Envelope bounds from Coulomb and oscillator tangents

(a) A particle in three dimensions has H = −∇² + V with V = r^(3/2) + ln r (ħ²/2m = 1). E(n, ℓ) is the level with n radial nodes and angular momentum ℓ. Enclose E(0, 2), E(0, 8) and E(1, 2).
(b) As in (a), with V = r^(3/2) + 2 ln r.
(c) As in (a), with V = r^(3/2) + 8 ln r.

Bounds are rounded outwards (lower ones down, upper ones up). Percentage gaps come from the rounded numbers as printed.

(a) Here V′ = 3√r/2 + 1/r, and
  (r²V′)′ = 1 + 15r^(3/2)/4 ≥ 0
  (V′/r)′ = −2/r³ − 3/(4r^(3/2)) ≤ 0
So V is convex in −1/r and concave in r². It lies above each tangent A − Z/r, with levels A − Z²/(2n + 2ℓ + 2)², and below each tangent B + ω²r², with levels B + ω(4n + 2ℓ + 3).

E(0, 2). The best Coulomb contact solves r³V′ = 18, near r = 1.91. At r = 49/25, Z = r²V′ = 62671/6250 and A = V + rV′ = 393/50 + ln(49/25), so E ≥ 393/50 + ln(49/25) − (62671/37500)² > 5.73. For the oscillator r³V′ = 49/2 near 2.10. At r = 9/4, ω² = V′/(2r) = 97/162 and B = V − rV′/2 = 11/32 + ln(9/4), so E ≤ 11/32 + ln(9/4) + 7√(97/162) < 6.58.

E(0, 8). The best Coulomb contact solves r³V′ = 162, near r = 3.71. At r = 529/144, Z = r²V′ = 7045751/165888 and A = V + rV′ = 64291/3456 + ln(529/144), so E ≥ 64291/3456 + ln(529/144) − (7045751/2985984)² > 14.33. For the oscillator r³V′ = 361/2 near 3.84. At r = 4, ω² = V′/(2r) = 13/32 and B = V − rV′/2 = 3/2 + ln 4, so E ≤ 3/2 + ln 4 + 19√(13/32) < 15.00.

E(1, 2). The best Coulomb contact solves r³V′ = 32, near r = 2.28. At r = 9/4, Z = r²V′ = 873/64 and A = V + rV′ = 151/16 + ln(9/4), so E ≥ 151/16 + ln(9/4) − (873/512)² > 7.34. For the oscillator r³V′ = 121/2 near 2.77. At r = 25/9, ω² = V′/(2r) = 1287/2500 and B = V − rV′/2 = 71/108 + ln(25/9), so E ≤ 71/108 + ln(25/9) + 11√(1287/2500) < 9.58.

The bounds, and their gap as a share of the state's kinetic energy, are
level | lower | upper | numerical (uncertified) | kinetic energy (uncertified) | gap
E(0, 2) | 5.73 | 6.58 | 6.402 | 2.74 | 31%
E(0, 8) | 14.33 | 15.00 | 14.887 | 6.10 | 11%
E(1, 2) | 7.34 | 9.58 | 9.200 | 3.86 | 58%

(b) Here V′ = 3√r/2 + 2/r, and
  (r²V′)′ = 2 + 15r^(3/2)/4 ≥ 0
  (V′/r)′ = −4/r³ − 3/(4r^(3/2)) ≤ 0
So V is convex in −1/r and concave in r².

E(0, 2). The best Coulomb contact solves r³V′ = 18, near r = 1.79. At r = 16/9, Z = r²V′ = 800/81 and A = V + rV′ = 214/27 + 2 ln(16/9), so E ≥ 214/27 + 2 ln(16/9) − (400/243)² > 6.36. For the oscillator r³V′ = 49/2 near 1.99. At r = 49/25, ω² = V′/(2r) = 7645/9604 and B = V − rV′/2 = 2 ln(49/25) − 157/500, so E ≤ 2 ln(49/25) − 157/500 + 7√(7645/9604) < 7.28.

E(0, 8). The best Coulomb contact solves r³V′ = 162, near r = 3.62. At r = 361/100, Z = r²V′ = 8872297/200000 and A = V + rV′ = 7659/400 + 2 ln(361/100), so E ≥ 7659/400 + 2 ln(361/100) − (8872297/3600000)² > 15.64. For the oscillator r³V′ = 361/2 near 3.74. At r = 361/100, ω² = V′/(2r) = 122885/260642 and B = V − rV′/2 = 2859/4000 + 2 ln(361/100), so E ≤ 2859/4000 + 2 ln(361/100) + 19√(122885/260642) < 16.33.

E(1, 2). The best Coulomb contact solves r³V′ = 32, near r = 2.17. At r = 9/4, Z = r²V′ = 1017/64 and A = V + rV′ = 167/16 + 2 ln(9/4), so E ≥ 167/16 + 2 ln(9/4) − (1017/512)² > 8.11. For the oscillator r³V′ = 121/2 near 2.66. At r = 25/9, ω² = V′/(2r) = 1449/2500 and B = V − rV′/2 = 17/108 + 2 ln(25/9), so E ≤ 17/108 + 2 ln(25/9) + 11√(1449/2500) < 10.58.

The bounds, and their gap as a share of the state's kinetic energy, are
level | lower | upper | numerical (uncertified) | kinetic energy (uncertified) | gap
E(0, 2) | 6.36 | 7.28 | 7.041 | 3.07 | 30%
E(0, 8) | 15.64 | 16.33 | 16.193 | 6.40 | 11%
E(1, 2) | 8.11 | 10.58 | 10.049 | 4.17 | 59%

(c) Here V′ = 3√r/2 + 8/r, and
  (r²V′)′ = 8 + 15r^(3/2)/4 ≥ 0
  (V′/r)′ = −16/r³ − 3/(4r^(3/2)) ≤ 0
So V is convex in −1/r and concave in r².

E(0, 2). The best Coulomb contact solves r³V′ = 18, near r = 1.32. At r = 49/36, Z = r²V′ = 73255/5184 and A = V + rV′ = 5171/432 + 8 ln(49/36), so E ≥ 5171/432 + 8 ln(49/36) − (73255/31104)² > 8.88. For the oscillator r³V′ = 49/2 near 1.51. At r = 25/16, ω² = V′/(2r) = 1399/625 and B = V − rV′/2 = 8 ln(25/16) − 899/256, so E ≤ 8 ln(25/16) − 899/256 + 7√(1399/625) < 10.54.

E(0, 8). The best Coulomb contact solves r³V′ = 162, near r = 3.15. At r = 49/16, Z = r²V′ = 100597/2048 and A = V + rV′ = 2739/128 + 8 ln(49/16), so E ≥ 2739/128 + 8 ln(49/16) − (100597/36864)² > 22.90. For the oscillator r³V′ = 361/2 near 3.27. At r = 81/25, ω² = V′/(2r) = 20935/26244 and B = V − rV′/2 = 8 ln(81/25) − 1271/500, so E ≤ 8 ln(81/25) − 1271/500 + 19√(20935/26244) < 23.84.

E(1, 2). The best Coulomb contact solves r³V′ = 32, near r = 1.68. At r = 16/9, Z = r²V′ = 1664/81 and A = V + rV′ = 376/27 + 8 ln(16/9), so E ≥ 376/27 + 8 ln(16/9) − (208/81)² > 11.93. For the oscillator r³V′ = 121/2 near 2.17. At r = 9/4, ω² = V′/(2r) = 209/162 and B = V − rV′/2 = 8 ln(9/4) − 101/32, so E ≤ 8 ln(9/4) − 101/32 + 11√(209/162) < 15.83.

The bounds, and their gap as a share of the state's kinetic energy, are
level | lower | upper | numerical (uncertified) | kinetic energy (uncertified) | gap
E(0, 2) | 8.88 | 10.54 | 9.806 | 5.37 | 31%
E(0, 8) | 22.90 | 23.84 | 23.537 | 8.41 | 11%
E(1, 2) | 11.93 | 15.83 | 14.369 | 6.32 | 62%